A one-dimensional cluster A₂BC with contact forces

The real line holds two bosons A of mass 1, one particle B of mass 1 and a fixed centre C. H = Σpᵢ²/2mᵢ + Σgᵢⱼδ(xᵢ − xⱼ) over six pairs (ħ = 1), where g(AA) = 1, g(AB) = 0, g(AC) = −1 and g(BC) = −1. Is A₂BC stable, and where is the bottom E of its spectrum?

Decimal bounds, including those on the margin of stability, are rounded outwards (lower ones down, upper ones up). Percentages come from the printed bounds.

A pair of reduced mass μ has the cusp exp(−κ|x|), with κ = −μg: κ(AA) = −1 × 1/2 = −1/2, κ(AB) = 0 × 1/2 = 0, κ(AC) = 1 × 1 = 1 and κ(BC) = 1 × 1 = 1. So AC is bound at −½ × 1 × 1 = −1/2 and BC is bound at −½ × 1 × 1 = −1/2.

Share each particle's kinetic energy equally among its attractive pairs (one for A, one for B), which then have reduced masses μ(AC) = 1 and μ(BC) = 1. Dropping the AA repulsion leaves E ≥ −Σμg²/2 = −3/2 = −1.5000.

Barta: E is at least the least Hψ/ψ of any positive ψ. The product ψ of the six cusps cancels every δ, and decays in each gap at the rate a = Σκ of the pairs spanning it. With vᵢ = −∂ᵢ ln ψ/mᵢ, the six orderings up to reflection have
ordering | a | v | Hψ/ψ = −Σ½mv² | probability
AABC | 1/2, 2, 3 | −1/2, −3/2, −1, 0 | −1/8 − 9/8 − 1/2 = −7/4 | 1/18
AACB | 1/2, 2, 1 | −1/2, −3/2, 0, 1 | −1/8 − 9/8 − 1/2 = −7/4 | 1/6
ABAC | 1/2, 3/2, 3 | −1/2, −1, −3/2, 0 | −1/8 − 1/2 − 9/8 = −7/4 | 2/27
ABCA | 1/2, 3/2, 1/2 | −1/2, −1, 0, 1/2 | −1/8 − 1/2 − 1/8 = −3/4 | 4/9
ACAB | 1/2, 3/2, 1 | −1/2, 0, 1/2, 1 | −1/8 − 1/8 − 1/2 = −3/4 | 2/9
BAAC | 1, 3/2, 3 | −1, −1/2, −3/2, 0 | −1/2 − 1/8 − 9/8 = −7/4 | 1/27
The least value, in AABC, AACB, ABAC and BAAC, proves E ≥ −7/4 = −1.7500. The probabilities go as 1/Πa, and averaging gives E ≤ −13/12 ≤ −1.0833.

The v need not be a gradient. Squaring ∂ᵢ + mᵢvᵢ proves E ≥ −max Σ½mv² whenever the separation speeds of two neighbours, before and after their exchange, add up to at least −2g: −2 for AA, 0 for AB, 2 for AC and 2 for BC. The centre C keeps v = 0. The optimum rounds to this, with v reversed and negated in mirror images.
ordering | v | Σ½mv²
AABC | −0.14, −1.14, −1.03, 0 | 1.19005
AACB | −0.18, −1.18, 0, 0.97 | 1.18285
ABAC | −0.46, −0.98, −1.09, 0 | 1.18005
ABCA | −0.74, −1, 0, 0.91 | 1.18785
ACAB | −0.72, 0, 0.82, 1.08 | 1.1786
BAAC | −0.8, −0.28, −1.28, 0 | 1.1784
In ABCA, for instance, AB has −0.26 + 0.26 = 0 with BACA, BC has 1 + 1 = 2 with ACBA and CA has 0.91 + 1.09 = 2 with ABAC. Hence E ≥ −1.19005.

For an upper bound, let the rate in a gap depend freely on the two groups that it separates: a = 0.64 for A–ABC, 0.99 for B–A₂C, 2.8 for C–A₂B, 1.8 for A₂–BC and 1.7 for AB–AC.
ordering | probability, rounded to sum to 1 | v | Σ½mv² | contacts Σga
AABC | 0.0758 | −0.64, −1.16, −1, 0 | 1.378 | 0.64 − 2.8 = −2.16
AACB | 0.2143 | −0.64, −1.16, 0, 0.99 | 1.368 | 0.64 − 1.8 − 0.99 = −2.15
ABAC | 0.0802 | −0.64, −1.06, −1.1, 0 | 1.372 | −2.8
ABCA | 0.3510 | −0.64, −1.06, 0, 0.64 | 0.9714 | −1.7 − 0.64 = −2.34
ACAB | 0.2269 | −0.64, 0, 0.71, 0.99 | 0.9469 | −0.64 − 1.7 = −2.34
BAAC | 0.0518 | −0.99, −0.71, −1.1, 0 | 1.347 | 1.7 − 2.8 = −1.1
The unrounded entries give E ≤ −1.1251, and sums of 3, 8 and 24 such functions, with identical particles told apart and then symmetrized, give −1.1310, −1.1443 and −1.1464 (0.76 s).

Against E ≤ −1.1464, relative gaps are 31% for shared kinetic energy, 53% for Barta and 3.3% for the unrounded v, whose bound is −1.1838 (10 ms). Dropping the AA repulsion lowers that to −1.500. Uncertified, the optimum's multipliers (and the trial state) give probability 0.277 (0.326) to ABCA, 0.265 (0.229) to AACB and 0.189 (0.217) to ACAB, the trial state's three likeliest orderings, while ⟨δ⟩ is 0.12 (0.22) for AA, 0.39 (0.41) for AB, 0.75 (0.76) for AC and 1.00 (1.00) for BC.

The same bound on the fragments gives thresholds of −1 for A + ABC, at least −0.6945 for B + A₂C, −1/2 for AB + AC, −1/2 for A₂ + BC and 0 for C + A₂B. So A₂BC is stable, by at least 0.1464 and at most 0.1838, against A + ABC.